Keeping one direction of a positive remainder for a quartic single well

A particle on the line has H = −d²/dx² + V with V = 9x⁴ + 9x³ (ħ²/2m = 1). E₀ is its lowest energy. Compare V with a solvable potential, then improve that bound by the Cauchy–Schwarz inequality.

Bounds are rounded outwards (lower ones down, upper ones up). Percentages come from the rounded numbers as printed.

With the harmonic potential V₀ = 9x² + 6x, H₀ has levels eₙ = 3(2n + 1) − 1. It has φ = e^(−3(x + 1/3)²/2) at energy e₀ = 2 and a gap Δ = 6 above it. The remainder P = V − V₀ + 23/6 is nonnegative,
  V − V₀ + 23/6 = 9x⁴ + 9x³ − 9x² − 6x + 23/6 = 9(x² + x/2 − 13/20)² + (9/20)(x − 1/6)² + 11/600 ≥ 0
and dropping it gives E₀ ≥ 2 − 23/6 = −11/6.

Keep instead P ≥ |Pφ⟩⟨Pφ|/⟨P⟩ and H₀ ≥ e₀ + Δ(1 − |φ⟩⟨φ|). Their sum exceeds e₀ by at least the lower eigenvalue δ of a 2 × 2 matrix on the span of φ and Pφ, with trace Δ + ⟨P²⟩/⟨P⟩ and determinant Δ⟨P⟩. Averaging over the normalized φ², x is Gaussian with mean −1/3 and variance 1/6, so ⟨x⟩ = −1/3, ⟨x²⟩ = 5/18, ⟨x³⟩ = −11/54, ⟨x⁴⟩ = 67/324, ⟨x⁵⟩ = −199/972, ⟨x⁶⟩ = 1403/5832, ⟨x⁷⟩ = −4985/17496 and ⟨x⁸⟩ = 39433/104976. Then
  ⟨P⟩ = ⟨9x⁴ + 9x³ − 9x² − 6x + 23/6⟩ = 67/36 − 11/6 − 5/2 + 2 + 23/6 = 121/36
  ⟨P²⟩ = ⟨81x⁸ + 162x⁷ − 81x⁶ − 270x⁵ + 42x⁴ + 177x³ − 33x² − 46x + 529/36⟩ = 39433/1296 − 4985/108 − 1403/72 + 995/18 + 469/54 − 649/18 − 55/6 + 46/3 + 529/36 = 17563/1296
  trace = 6 + (17563/1296)/(121/36) = 43699/4356 and determinant = 121/6
so E₀ ≥ −11/6 + δ = −11/6 + 43699/8712 − √((43699/8712)² − 121/6) > 0.94. From above, φ itself gives E₀ ≤ −11/6 + 121/36 = 55/36 < 1.53.

So 0.94 ≤ E₀ ≤ 1.53, a gap of 25% of the zero-point energy (2.36). Numerically (uncertified) E₀ ≈ 1.409. On the same scale the lower bounds −1.84 and 0.94 miss it by 138% and 20%, and the upper by 5.1%. The projection recovers 86% of what dropping P lost.